Density-matrix bounds for triplet nitroxyl (HNO) as O–N–H bends, (8e, 7o)

The model geometry, chosen for the triplet, is Cs, with these bond lengths in Å: N–O 1.21; N–H 1.03. Angle: H–N–O 120°. From there the angle O–N–H is set to θ = 90°, 105°, 120°, 135°, 150°, 165° and 180°. At each point H is the Coulomb Hamiltonian of 8 electrons in the 7 natural orbitals of a ³A″ CASSCF/cc-pVDZ solution, with 4 inner orbitals (3 a′, 1 a″) kept full. This finite model is defined by its integrals in double precision, and its lower bounds say nothing about the continuum.

Orbitals at 120° (Cs labels; main atomic weights):
1 (a′): σ(N–O, N–H); N 2s 63%, O 2p 18%
2 (a′): in-plane π(N–O); N 2p 53%, O 2p 36%
3 (a′): σ(N–O); O 2p 45%, N 2p 43%
4 (a′): in-plane π*(N–O); O 2p 58%, N 2p 26%
5 (a″): π*(N–O); N 2p 74%, O 2p 25%
6 (a′): σ*(N–O); N 2p 32%, O 2p 31%, N 2s 19%
7 (a′): σ*(N–H); H 1s 51%, N 2p 34%

E(θ) is H's lowest triplet eigenvalue, in millihartree (mEh) from −129.785 hartree. The correlation energy will mean its depth below Φ, the high-spin determinant of these orbitals with most weight in that state. How do the lower bounds hold up along this path, and what do they prove about its shape?

Energy bounds are rounded outwards (lower ones down, upper ones up). The gaps and percentages that follow come from the printed numbers.

⟨H⟩ is linear in the one- and two-electron density matrices (the moments), so its minimum under conditions that every state obeys is a lower bound, here certified in interval arithmetic. The minimizing moments are called the optimum. With annihilators a, occupations n = a†a and their total N, ⟨B†B⟩ ≥ 0 for any linear combination B of monomials aa (D), a†a† (Q) or a†a (G). For aaa (T1) or a†aa (T2), the three-electron terms cancel in ⟨B†B + BB†⟩ ≥ 0. With S_z = S = 1, the sum rules are ⟨X(N↑ − 5)⟩ = ⟨X(N↓ − 3)⟩ = ⟨XS₊⟩ = 0 for X = 1 or a†a.

Full CI gives the trial state Ψ (³A″), which is numerically exact, so the gaps below are the lower bounds' own slack.
θ | natural occupations | weight of Φ | correlation energy | E ≤
90° | 1.99 1.98 1.97 1.01 1.00 0.03 0.02 | 0.97 | 63.4 | −51.262
105° | 1.99 1.98 1.97 1.01 1.00 0.03 0.02 | 0.97 | 65.5 | −65.855
120° | 1.99 1.98 1.97 1.01 1.00 0.03 0.02 | 0.97 | 68.3 | −68.586
135° | 1.99 1.98 1.97 1.01 1.00 0.03 0.02 | 0.97 | 69.7 | −62.088
150° | 1.99 1.98 1.97 1.01 1.00 0.03 0.02 | 0.97 | 69.5 | −48.337
165° | 1.99 1.98 1.97 1.01 1.00 0.04 0.02 | 0.96 | 68.7 | −31.777
180° | 1.98 1.98 1.97 1.01 1.00 0.04 0.02 | 0.96 | 68.2 | −23.241

Lower bounds, with each gap as a share of the correlation energy:
θ | DQ | DQG | DQG+T1 | DQG+T1+T2
90° | −220.2 (266%) | −57.17 (9.3%) | −52.888 (2.6%) | −51.386 (0.20%)
105° | −237.7 (262%) | −71.60 (8.8%) | −67.583 (2.6%) | −65.995 (0.21%)
120° | −244.1 (257%) | −74.35 (8.4%) | −70.401 (2.7%) | −68.746 (0.23%)
135° | −237.7 (252%) | −67.86 (8.3%) | −63.927 (2.6%) | −62.264 (0.25%)
150° | −219.4 (246%) | −54.02 (8.2%) | −50.130 (2.6%) | −48.515 (0.26%)
165° | −190.7 (231%) | −37.10 (7.7%) | −33.392 (2.4%) | −31.923 (0.21%)
180° | −169.3 (214%) | −28.43 (7.6%) | −24.600 (2.0%) | −23.345 (0.15%)
mean seconds | 0.9 | 1.6 | 2.7 | 19

Next is the DQG optimum, uncertified. An eigenvalue is the least value of a condition's mean square over B with coefficients of norm 1 (– if above −10⁻⁵).
θ | DQG gap | largest difference from Ψ's occupations | T1 eigenvalue | T2 eigenvalue | gap closed by T1
90° | 5.908 | 0.0043 | −0.0044 | −0.0070 | 72%
105° | 5.745 | 0.0040 | −0.0038 | −0.0058 | 70%
120° | 5.764 | 0.0036 | −0.0039 | −0.0056 | 69%
135° | 5.772 | 0.0041 | −0.0041 | −0.0056 | 68%
150° | 5.683 | 0.0047 | −0.0041 | −0.0060 | 68%
165° | 5.323 | 0.0045 | −0.0039 | −0.0059 | 70%
180° | 5.189 | 0.0042 | −0.0039 | −0.0055 | 74%

At 90°, where the DQG gap is largest in mEh, Ψ has the leading weights |2221100⟩ 0.969, |2112110⟩ 0.0047, |2201120⟩ 0.0044 (digits are occupations of that point's natural orbitals, in order). The DQG optimum violates T1, for example on orbitals 2 [mixed], 3 [σ(N–O, N–H)], 4 [in-plane π*(N–O)] and 7 [σ*(N–H)]. Take B₁ = a₇↑a₄↓a₃↓, B₂ = a₇↓a₇↑a₂↓ and B₃ = a₇↑a₄↓a₂↓ (braces are anticommutators).
rounded mean of | Ψ | DQG
{B₁†, B₁} = n₃↓n₄↓n₇↑ + (1−n₃↓)(1−n₄↓)(1−n₇↑) = 1 − n₃↓ − n₄↓ − n₇↑ + n₃↓n₄↓ + n₃↓n₇↑ + n₄↓n₇↑ | 0.0076 | 0.0074
{B₂†, B₂} = n₂↓n₇↑n₇↓ + (1−n₂↓)(1−n₇↑)(1−n₇↓) | 0.0089 | 0.0066
{B₃†, B₃} = n₂↓n₄↓n₇↑ + (1−n₂↓)(1−n₄↓)(1−n₇↑) | 0.0039 | 0.0015
{B₁†, B₂} = −[n₇↑ + (1−n₇↑)]a†₃↓a†₄↓a₇↓a₂↓ = −a†₃↓a†₄↓a₇↓a₂↓ | −0.0009 | −0.0009
{B₁†, B₃} = [n₄↓n₇↑ − (1−n₄↓)(1−n₇↑)]a†₃↓a₂↓ = −(1 − n₄↓ − n₇↑)a†₃↓a₂↓ | −0.0014 | −0.0036
{B₂†, B₃} = −[n₂↓n₇↑ − (1−n₂↓)(1−n₇↑)]a†₇↓a₄↓ = (1 − n₂↓ − n₇↑)a†₇↓a₄↓ | 0.0035 | 0.0037
For B = B₁ − B₂ + 2B₃, the last column gives ⟨B†B + BB†⟩ = 0.0074 + 0.0066 + 4×0.0015 + 2×0.0009 − 4×0.0036 − 4×0.0037 = −0.0074, against 0.0143 in Ψ. Alone, this 3×3 block gives E ≥ −57.14, closing 0.5% of the gap.

That optimum also violates T2, for example on orbitals 3 [σ(N–O, N–H)] and 5 [π*(N–O)]. For B = a†₃↑a₅↓a₅↑, {B†, B} = (1−n₃↑)n₅↑n₅↓ + n₃↑(1−n₅↑)(1−n₅↓) = n₃↑ − n₃↑n₅↑ − n₃↑n₅↓ + n₅↑n₅↓ has the rounded mean 0.0000 in Ψ, but −0.0006 in that optimum. Alone, this inequality gives E ≥ −57.15, closing 0.3% of the gap.

At 120°, Ψ has the leading weights |2221100⟩ 0.966, |2112110⟩ 0.0078, |2201120⟩ 0.0039. The DQG optimum violates T1, for example on orbitals 1 [σ(N–O, N–H)], 2 [in-plane π(N–O)], 3 [σ(N–O)] and 6 [σ*(N–O)]. Take B₁ = a₆↓a₃↓a₁↓ and B₂ = a₆↓a₃↓a₂↓.
rounded mean of | Ψ | DQG
{B₁†, B₁} = n₁↓n₃↓n₆↓ + (1−n₁↓)(1−n₃↓)(1−n₆↓) = 1 − n₁↓ − n₃↓ − n₆↓ + n₁↓n₃↓ + n₁↓n₆↓ + n₃↓n₆↓ | 0.0019 | 0.0015
{B₂†, B₂} = n₂↓n₃↓n₆↓ + (1−n₂↓)(1−n₃↓)(1−n₆↓) | 0.0013 | 0.0012
{B₁†, B₂} = [n₃↓n₆↓ − (1−n₃↓)(1−n₆↓)]a†₁↓a₂↓ = −(1 − n₃↓ − n₆↓)a†₁↓a₂↓ | 0.0012 | 0.0020
In the last column the cross term's size exceeds the Cauchy–Schwarz limit √(0.0015×0.0012) = 0.0013. For B = B₁ − B₂, ⟨B†B + BB†⟩ = 0.0015 + 0.0012 − 2×0.0020 = −0.0013, against 0.0008 in Ψ. Alone, this 2×2 block gives E ≥ −74.33, closing 0.3% of the gap.

That optimum also violates T2, for example on orbitals 3 [σ(N–O)] and 5 [π*(N–O)]. For B = a†₃↑a₅↓a₅↑, {B†, B} = (1−n₃↑)n₅↑n₅↓ + n₃↑(1−n₅↑)(1−n₅↓) = n₃↑ − n₃↑n₅↑ − n₃↑n₅↓ + n₅↑n₅↓ has the rounded mean 0.0000 in Ψ, but −0.0005 in that optimum. Alone, this inequality gains next to nothing.

At 180°, Ψ has the leading weights |2221100⟩ 0.963, |1212110⟩ 0.0094, |2121110⟩ 0.0064. The DQG optimum violates T1, for example on orbitals 1 [π(N–O)] and 5 [π*(N–O)]. For B = a₅↓a₅↑a₁↓, {B†, B} = n₁↓n₅↑n₅↓ + (1−n₁↓)(1−n₅↑)(1−n₅↓) = 1 − n₁↓ − n₅↑ − n₅↓ + n₁↓n₅↑ + n₁↓n₅↓ + n₅↑n₅↓ has the rounded mean 0.0000 in Ψ, but −0.0011 in that optimum. Alone, this inequality gives E ≥ −28.41, closing 0.4% of the gap.

One point's lower bound and another's upper bound enclose E(180°) − E(120°), which the trial energies put at 45.345.
conditions | at least | at most | width over that
DQG | −28.43 − (−68.586) = 40.156 | −23.241 − (−74.35) = 51.109 | 24%
DQG+T1 | −24.600 − (−68.586) = 43.986 | −23.241 − (−70.401) = 47.16 | 7.0%
DQG+T1+T2 | −23.345 − (−68.586) = 45.241 | −23.241 − (−68.746) = 45.505 | 0.58%
DQG+T1 proves that 120° is the lowest of these points in this orbital space, whereas DQG cannot rule out 105°.